Ranking 4 shapes of H₆⁵⁺

Shape I: Sites 1–6 are fixed at (0,0,0), (0,0,2), (0,1,1), (0,2,2), (1,1,2) and (2,2,2), in units of 2.2/√2.
Shape II: Sites 1–6 are fixed at (0,0,1), (1,1,1), (2,1,0), (2,1,2), (3,1,1) and (4,2,1), in units of 2.2/√2.
Shape III: Sites 1–6 are fixed at (0,0,0), (0,0,2), (0,1,1), (1,0,1), (1,1,2) and (2,2,2), in units of 2.2/√2.
Shape IV: Sites 1–6 are fixed at (0,1,0), (1,0,0), (1,1,1), (2,1,0), (2,2,1) and (3,1,1), in units of 2.2/√2.
Each site holds a proton. An electron in ℝ³ has H = −½Δ − Σ Zᵢ/rᵢ in atomic units, Zᵢ being the 6 charges and rᵢ its distances to them. How do I, II, III and IV rank by the ground energy E, and by E + U with the nuclear repulsion U?

Bounds are rounded outwards (lower ones down, upper ones up). Differences and the percentage come from the printed bounds.

First, each one's point group, its repulsion, and the upper bound from an atomic orbital exp(−Zᵢrᵢ) on the best site:
I (C₂): U = 7/2.2 + 3/√9.68 + 2/√14.52 + 2/4.4 + 1/√29.04 is in [5.3110, 5.3111]. Site 3 feels the potential 4/2.2 + 1/3.81 ≈ 2.08, and gives E ≤ −2.50.
II (C₂h): U = 6/2.2 + 2/√9.68 + 4/√14.52 + 2/√24.2 + 1/√48.4 is in [4.9701, 4.9702]. Site 2 feels the potential 3/2.2 + 1/3.11 + 1/4.92 ≈ 1.89, and gives E ≤ −2.33.
III (Cs): U = 9/2.2 + 1/√9.68 + 3/√14.52 + 1/4.4 + 1/√29.04 is in [5.6124, 5.6125]. Site 3 is as in I.
IV (Ci): U = 9/2.2 + 2/√9.68 + 3/√14.52 + 1/√24.2 is in [5.7243, 5.7244]. Site 3 feels the potential 4/2.2 + 1/3.11 ≈ 2.14, and gives E ≤ −2.56.

By Lieb's monotonicity theorem, E can't fall if none of the 15 distances shrinks. No matching of equal nuclei does that for any two of I, II, III and IV.

Write E = −k²/2. Relative to −½Δ + k²/2, each k/rᵢ has the eigenvalue 1/n on the nth shell of Sturmians (hydrogen orbitals with exponent k) about its site. Raising these to 1/(N+1) past shell N can only strengthen the attraction, and dropping them only weaken it, so finite matrices enclose E (Birman–Schwinger). The table has these enclosures, and how many of the 6 pairs they order.
N | I | II | III | IV | by E | by E+U | time
2 | [−3.69, −1.68] | [−3.66, −1.54] | [−3.72, −1.81] | [−3.71, −1.78] | 0 | 0 | 0.1 s
4 | [−2.85, −2.50] | [−2.71, −2.28] | [−2.97, −2.64] | [−2.94, −2.67] | 0 | 1 | 0.1 s
6 | [−2.788, −2.733] | [−2.616, −2.528] | [−2.903, −2.845] | [−2.893, −2.852] | 5 | 6 | 0.3 s
8 | [−2.778, −2.757] | [−2.602, −2.573] | [−2.894, −2.876] | [−2.884, −2.867] | 5 | 6 | 0.8 s
10 | [−2.774, −2.763] | [−2.597, −2.583] | [−2.8910, −2.8816] | [−2.8811, −2.8725] | 6 | 6 | 2.8 s

With the best bounds above, the differences in E are IV − III in [0.000, 0.019], I − IV in [0.098, 0.119] and II − I in [0.166, 0.191]. So III < IV < I < II. The widest enclosure is 4.9% of the least difference between III and II, 0.2846. Despite a smaller U, III binds the electron better than IV. The single orbitals wrongly put IV below III. The differences in E + U are I − II in [0.149, 0.175], III − I in [0.173, 0.194] and IV − III in [0.112, 0.131]. So II < I < III < IV.